Completing the square for LiH₈¹⁰⁺ as a heptagonal bipyramid

Nuclei 1–7 (charge 1) are at height z = 0, 0.69 from the z axis, at azimuths 0°, 360/7°, …, 2160/7°; nucleus 8 (charge 3) is at (0,0,0.48); nucleus 9 (charge 1) is at (0,0,−0.48). They are held fixed. An electron in ℝ³, at distances r₁, …, r₉ from them, has H = −½Δ − 1/r₁ − … − 1/r₇ − 3/r₈ − 1/r₉ in atomic units. We bound its ground energy E from below by an inequality that holds point by point.

Bounds are rounded outwards (lower ones down, upper ones up). Gaps, and the percentages of them closed, come from the printed numbers.

For any real vector field F, ‖∇ψ + Fψ‖² ≥ 0 shows that E is at least the infimum of W = V + ½div F − ½|F|², V being H's potential. With unit vectors uᵢ pointing away from the nuclei, div uᵢ = 2/rᵢ. So F = u₁ + u₂ + u₃ + u₄ + u₅ + u₆ + u₇ + 3u₈ + u₉ cancels V exactly, but reaches |F| = 11 far away and proves only E ≥ −60.5.

The point group C₇v makes the sites within {1–7} equivalent. The distances are
site | to 1–7 | to 8 | to 9
1 | 0.599 (×2), 1.08 (×2), 1.35 (×2) | 0.841 | 0.841
8 | 0.841 (×7) | – | 0.96
9 | 0.841 (×7) | 0.96 | –

Keep those cusps but let F = Σ fᵢuᵢ weaken with tᵢ = rᵢ/(rᵢ + 0.8). Then V + ½div F = Σ [(fᵢ − Zᵢ)/rᵢ + ½uᵢ·∇fᵢ], Zᵢ being the charges. Tuning the coefficients, and then searching among round ones nearby, gives
f₁ = 1 − 2.9t₁ − 4.9t₁² + 0.1t₁(t₂+t₇) + 3.1t₁(t₃+t₆) − 1.3t₁(t₄+t₅) + 0.1t₁t₈ + 0.7t₁t₉,
f₈ = 3 − 0.7t₈ + 1.1t₈² + 1.4t₈(t₁+t₂+t₃+t₄+t₅+t₆+t₇) − 2.7t₈t₉,
f₉ = 1 + 0.6t₉ + 1.7t₉² + 0.5t₉(t₁+t₂+t₃+t₄+t₅+t₆+t₇) + 3.3t₉t₈,
and the others by symmetry. Far away every t is 1, so Σ fᵢ = 7×(−2.2) + 10.5 + 10.1 = 5.2 and W = −13.52. At some nearer points, in floating point, with W from the two rounded columns before it:
point | all tᵢ | all fᵢ | V + ½div F | ½F² | W
centroid | 0.46 0.46 0.46 0.46 0.46 0.46 0.46 0.38 0.38 | −0.44 −0.44 −0.44 −0.44 −0.44 −0.44 −0.44 4.21 2.54 | −13.034 | 1.409 | −14.443
midway 1–2 | 0.27 0.27 0.51 0.60 0.62 0.60 0.51 0.50 0.50 | 0.48 0.48 −0.80 −1.17 −0.86 −1.17 −0.80 4.60 3.36 | −11.119 | 3.276 | −14.395
midway 1–8 | 0.34 0.43 0.52 0.57 0.57 0.52 0.43 0.34 0.50 | 0.19 −0.22 −0.76 −0.83 −0.83 −0.76 −0.22 4.05 3.13 | −12.087 | 2.416 | −14.503
midway 1–9 | 0.34 0.43 0.52 0.57 0.57 0.52 0.43 0.50 0.34 | 0.16 −0.26 −0.81 −0.88 −0.88 −0.81 −0.26 4.82 2.56 | −11.252 | 3.029 | −14.281
midway 1–3 | 0.40 0.25 0.40 0.53 0.58 0.58 0.53 0.45 0.45 | −0.14 0.53 −0.14 −0.94 −0.86 −0.86 −0.94 4.41 2.99 | −12.661 | 1.696 | −14.357
At a nucleus W stays finite, but can depend on the direction of approach: −12.87 ± 1.12 at 1, −14.42 ± 0.24 at 8 and −11.95 ± 2.72 at 9. The lowest value that a search finds is −14.733, at the distances 0.81, 0.86, 0.80, 0.68, 0.56, 0.57, 0.68, 0.40, 0.62 from the nuclei. Points prove nothing between them, so interval arithmetic covers space, up to symmetry, with about 100000 boxes, and proves W ≥ −14.74 in all of them and beyond. Hence E ≥ −14.74.

W is concave in the coefficients, so tuning them is a convex problem. The proved floors below come from unrounded coefficients, tuned with a penalty on their size and a margin far away to spare boxes; the last column is the optimum without those, on sample points and uncertified. If ten million boxes give no proof, the penalty is raised, and the table counts only the last try. Gaps are measured from the top of −14.401 ≤ E ≤ −14.390, which 17 Sturmian shells give in 3.2 s.
terms in fᵢ | coefficients | E ≥ | gap/(−E) | boxes | time | optimum
tᵢ | 3 | −18.8 | 31% | 2000 | 0.7 s | −18.7
up to tᵢ² | 6 | −18.1 | 26% | 4000 | 0.4 s | −17.9
up to tᵢ⁴ | 12 | −15.37 | 6.8% | 60000 | 0.6 s | −15.35
up to tᵢ², tᵢtⱼ | 15 | −14.7 | 2.2% | 300000 | 3.5 s | −14.67
up to tᵢ³, tᵢtⱼ | 18 | −14.52 | 0.90% | 1000000 | 11 s | −14.51
up to tᵢ⁴, tᵢtⱼ, tᵢ²tⱼ, tᵢtⱼ² | 39 | −14.449 | 0.41% | 2000000 | 18 s | −14.409

From the optimum −17.9, two more powers of tᵢ close 73% of the gap, and the products tᵢtⱼ instead close 92%. Leaving out one product and its symmetric partners lowers the optimum −14.67 to −14.73 for t₈t₉ (0.96 apart), but widens the fourth row's optimal gap by under a fifth for t₁t₂ (0.599 apart), t₁t₃ (1.08 apart), t₁t₄ (1.35 apart), t₁t₈ (0.841 apart) or t₁t₉ (0.841 apart).